Uncertainty principles compared for a quadratic-plus-octic potential in three dimensions

(a) A particle in three dimensions has H = −∇² + V with V = 2r⁸ − r²/2 (ħ²/2m = 1). E₀ is its lowest energy with angular momentum ℓ = 1. Find which inequalities for the kinetic energy T bound E₀, and how well.
(b) As in (a), with V = 2r⁸ − 9r².

Bounds are rounded outwards (lower ones down, upper ones up). Gaps and percentages come from the rounded numbers as printed.

(a) Writing ψ = rYf(r), with Y a spherical harmonic, makes f a radial function in 5 dimensions, with ∇²f = f″ + 4f′/r and weight r⁴.

The radial field r^q has divergence (q + 4)r^(q − 1), so Cauchy–Schwarz gives 4T⟨r^(2q)⟩ ≥ (q + 4)²⟨r^(q − 1)⟩². The power means ⟨r^k⟩^(1/k) grow with k.

Hardy, q = −1. T ≥ (9/4)⟨1/r²⟩, so H ≥ U = 2r⁸ − r²/2 + 9/(4r²), and
  r²(U − 51/16) = 2r¹⁰ − r⁴/2 − 51r²/16 + 9/4 = (r² − 3/4)²(2r⁶ + 3r⁴ + 27r²/8 + 5/128) + (363/128)(r² − 39/44)² ≥ 0
gives E₀ ≥ 51/16 > 3.18.

Coulomb, q = 0. With s = 1/⟨1/r⟩, T ≥ 4/s². But ⟨r²⟩ ≥ s² points the wrong way for −r²/2, so the minimum of 2s⁸ − s²/2 + 4/s², about 5.304, is not shown to be a bound.

Heisenberg, q = 1. With s = √⟨r²⟩, T ≥ 25/(4s²), while ⟨r⁸⟩ ≥ s⁸ and ⟨r²⟩ = s². So ⟨H⟩ ≥ F = 2s⁸ − s²/2 + 25/(4s²), and
  s²(F − 23/3) = 2s¹⁰ − s⁴/2 − 23s²/3 + 25/4 = (s² − 1)²(2s⁶ + 4s⁴ + 6s² + 13/6) + (16/3)(s² − 7/8)² ≥ 0
gives E₀ ≥ 23/3 > 7.66.

Upper bound. The mean energy of any trial state is at least E₀. The state f = e^(−ar²/2) has ⟨rⁿ⁺²⟩/⟨rⁿ⟩ = (n + 5)/(2a), and kinetic energy 5a/2. So ⟨H⟩ = 5a/2 + 3465/(8a⁴) − 5/(4a), which has a minimum near a = 3.67, and a = 4 gives E₀ ≤ 10 + 3465/2048 − 5/16 = 23305/2048 < 11.38.

A more flexible state does better. Take f = (1 + 2r²)φ with φ = e^(−5r²/2), so that f′/φ = −10r³ − r. Averaging over the normalized φ², ⟨rⁿ⁺²⟩/⟨rⁿ⟩ = (n + 5)/10, so ⟨r²⟩ = 1/2, ⟨r⁴⟩ = 7/20, ⟨r⁶⟩ = 63/200, ⟨r⁸⟩ = 693/2000, ⟨r¹⁰⟩ = 9009/20000 and ⟨r¹²⟩ = 27027/40000. Then
  norm = ⟨4r⁴ + 4r² + 1⟩ = 7/5 + 2 + 1 = 22/5
  kinetic = ⟨100r⁶ + 20r⁴ + r²⟩ = 63/2 + 7 + 1/2 = 39
  potential = ⟨8r¹² + 8r¹⁰ + 2r⁸ − 2r⁶ − 2r⁴ − r²/2⟩ = 27027/5000 + 9009/2500 + 693/1000 − 63/100 − 7/10 − 1/4 = 4061/500
and E₀ ≤ (39 + 4061/500)/(22/5) = 23561/2200 < 10.71.

So 7.66 ≤ E₀ ≤ 10.71, a gap of 29% of the height above the bottom of the well (10.6). Numerically (uncertified) E₀ ≈ 10.488. On the same scale the lower bounds 3.18 and 7.66 miss it by 69% and 27%, and the upper bounds 11.38 and 10.71 by 8.4% and 2.1%.

(b) Hardy, q = −1. T ≥ (9/4)⟨1/r²⟩, so H ≥ U = 2r⁸ − 9r² + 9/(4r²), and
  r²(U + 99/20) = 2r¹⁰ − 9r⁴ + 99r²/20 + 9/4 = r²(r² − 11/10)²(2r⁴ + 22r²/5 + 363/50) + (206/125)(r² − 7/6)² + 161r²/15000 + 31/4500 ≥ 0
gives E₀ ≥ −99/20 > −5.0.

Coulomb, q = 0. With s = 1/⟨1/r⟩, T ≥ 4/s². But ⟨r²⟩ ≥ s² points the wrong way for −9r², so the minimum of 2s⁸ − 9s² + 4/s², about −3.374, is not shown to be a bound.

Heisenberg, q = 1. With s = √⟨r²⟩, T ≥ 25/(4s²), while ⟨r⁸⟩ ≥ s⁸ and ⟨r²⟩ = s². So ⟨H⟩ ≥ F = 2s⁸ − 9s² + 25/(4s²), and
  s²(F + 8/5) = 2s¹⁰ − 9s⁴ + 8s²/5 + 25/4 = (s² − 6/5)²(2s⁶ + 24s⁴/5 + 216s²/25 + 478/125) + (s² − 104/125)² + 3201/62500 ≥ 0
gives E₀ ≥ −8/5 = −1.6.

Upper bound. The state f = e^(−ar²/2) has ⟨rⁿ⁺²⟩/⟨rⁿ⟩ = (n + 5)/(2a), and kinetic energy 5a/2. So ⟨H⟩ = 5a/2 + 3465/(8a⁴) − 45/(2a), which has a minimum near a = 3.28, and a = 3 gives E₀ ≤ 15/2 + 385/72 − 15/2 = 385/72 < 5.4.

A more flexible state does better. Take f = (1 + 8r²)φ with φ = e^(−5r²/2), so that f′/φ = 11r − 40r³. Averaging over the normalized φ², ⟨rⁿ⁺²⟩/⟨rⁿ⟩ = (n + 5)/10, so ⟨r²⟩ = 1/2, ⟨r⁴⟩ = 7/20, ⟨r⁶⟩ = 63/200, ⟨r⁸⟩ = 693/2000, ⟨r¹⁰⟩ = 9009/20000 and ⟨r¹²⟩ = 27027/40000. Then
  norm = ⟨64r⁴ + 16r² + 1⟩ = 112/5 + 8 + 1 = 157/5
  kinetic = ⟨1600r⁶ − 880r⁴ + 121r²⟩ = 504 − 308 + 121/2 = 513/2
  potential = ⟨128r¹² + 32r¹⁰ + 2r⁸ − 576r⁶ − 144r⁴ − 9r²⟩ = 54054/625 + 9009/625 + 693/1000 − 4536/25 − 252/5 − 9/2 = −673731/5000
and E₀ ≤ (513/2 − 673731/5000)/(157/5) < 3.9.

So −1.6 ≤ E₀ ≤ 3.9, a gap of 53% of the height above the bottom of the well (10.4). Numerically (uncertified) E₀ ≈ 3.34. On the same scale the lower bounds −5.0 and −1.6 miss it by 80% and 48%, and the upper bounds 5.4 and 3.9 by 20% and 5.4%.